Lowest energy at 3/2 flux quanta per cell in a rectangular lattice with plane group pm

A spinless charge in the infinite plane has H = (−i∇ − A)² + V, with

V = 0.1 C₁ − 0.1 C₂ − 0.1 C₃
C₁ = cos y
C₂ = cos x cos y
C₃ = cos x sin y

The coordinates are the phases bᵢ·r of the cell's reciprocal basis, so ∇² = ∂x² + 0.75∂y², with energies in units of ħ²b₁²/2m. Reciprocal vectors G = (h, j) have integer entries, and |G|² = h² + 0.75j². Lengths are in units of 1/b₁. The field B = curl A is uniform, and B times the cell's area is 2π × 3/2. Bound the bottom E₀ of the spectrum.

Bounds are rounded outwards (lower ones down, upper ones up) unless marked ≈, and the factors exp(−X/2) and √(1 − exp(−X)) below are rounded up. Percentages come from the printed numbers.

The cell's area is 4π²/√0.75, so B ≈ 0.2067483, and without V the Landau levels are (2n + 1)B. Term by term V ≥ −(0.1×1 + 0.1×1 + 0.1×1) = −0.3, and subdividing the cell proves V ≥ v = −0.224. Hence E₀ ≥ B + v ≥ −0.0173. By the diamagnetic inequality, E₀ is also at least its value with no field, which plane waves put above −0.0095. To mix the two, let K = (−i∇ − A)² ≥ B and write H = 0.8K + (0.2K + V). The bracket is at least the bottom of −0.2∇² + V, which plane waves put above −0.0443. So E₀ ≥ 0.8B − 0.0443 ≥ 0.1210, better than either.

Let P project on the lowest Landau level. It turns a wave exp(iG·r) into exp(−X/2) times a unitary, with X = |G|²/2B. These are the waves of V and V²:

wave | G² | sum of coefficients' sizes ≤ | X | exp(−X/2) ≤
C₁ | 0.75 | 1 | 1.814 | 0.404
C₂ | 1.75 | 1 | 4.23 | 0.121
C₃ | 1.75 | 1 | 4.23 | 0.121
C₄ = cos x | 1 | 1 | 2.42 | 0.299
C₅ = cos 2y | 3 | 1 | 7.26 | 0.027
C₆ = sin 2y | 3 | 1 | 7.26 | 0.027
C₇ = cos 2x | 4 | 1 | 9.67 | 0.008
C₈ = cos x cos 2y | 4 | 1 | 9.67 | 0.008
C₉ = cos x sin 2y | 4 | 1 | 9.67 | 0.008
C₁₁ = cos 2x sin 2y | 7 | 1 | 16.9 | 0.001

So ‖PVP‖ ≤ 0.1×0.404 + 0.1×0.121 + 0.1×0.121 = 0.0646. Each wave leaks out of the level with amplitude √(1 − exp(−X)), so the squared coupling to higher levels is at most (0.1×0.915 + 0.1×0.993 + 0.1×0.993)² ≤ 0.0842. It's also at most ‖PV²P‖, and
V² = 0.01 − 0.01 C₄ + 0.005 C₅ + 0.005 C₆ + 0.005 C₇ − 0.01 C₈ − 0.01 C₉ + 0.005 C₁₁
makes that at most 0.01 + 0.01×0.299 + 0.005×0.027 + 0.005×0.027 + 0.005×0.008 + 0.01×0.008 + 0.01×0.008 + 0.005×0.001 ≤ 0.0135. The two blocks of H are at least B − 0.0646 ≥ 0.14214 and 3B + v ≥ 0.39624. The 2×2 matrix with that diagonal and squared coupling 0.0135 gives E₀ ≥ 0.0970, which is no improvement. From above, the level's Gaussian state damps each wave by exp(−X). Centred at (1, 1)π, where C₁ ≈ −1.00, C₂ ≈ 1.00 and C₃ ≈ 0, it gives E₀ ≤ 0.1890.

The unitaries for (1, 0) and (0, 1) commute up to exp(±2πi × 2/3), so they reduce to 3×3 clock and shift matrices, times phases exp(iθ₁) and exp(iθ₂). Now let P keep N levels. At each θ, Ritz's method gives an upper bound. Any E < (2N + 1)B + v is a lower one if no eigenvalue falls below it on subtracting [PV²P − (PVP)²]/[(2N + 1)B + v − E] (Schur). The best state's energy is stationary in θ, so a grid of half-spacing δ misses it by at most ½Σ|V(G)|(|h| + |j|)²δ² ≈ 0.333δ², an allowance that the lower bounds include.

N | (2N + 1)B + v | E₀ ≥ | E₀ ≤ | width/(B − E₀) | allowance for θ | time
1 | 0.40 | 0.1330 | 0.1651 | 66% | 0.00013 | 0.9 s
2 | 0.81 | 0.1523 | 0.1646 | 25% | 0.00013 | 0.7 s
4 | 1.64 | 0.1575 | 0.1604 | 6.0% | 1.4×10⁻⁵ | 1.3 s
8 | 3.29 | 0.15836 | 0.15852 | 0.33% | 1.4×10⁻⁵ | 3.5 s
20 | 8.25 | 0.158378 | 0.158393 | 0.031% | 1.4×10⁻⁵ | 7.6 s

So 0.158378 ≤ E₀ ≤ 0.158393, and the lattice lowers the energy by between 0.048355 and 0.048371. The lowest level's upper bound alone finds 86% of the proved 0.048355. At other fields:

flux quanta | B | E₀ | B − E₀
0 | 0 | [−0.0095, −0.0094] | [0.0094, 0.0095]
1 | 0.13783 | [0.1005, 0.1007] | [0.0371, 0.0374]
3/2 | 0.2067483 | [0.158378, 0.158393] | [0.048355, 0.048371]
4 | 0.55133 | [0.4629, 0.4631] | [0.0882, 0.0885]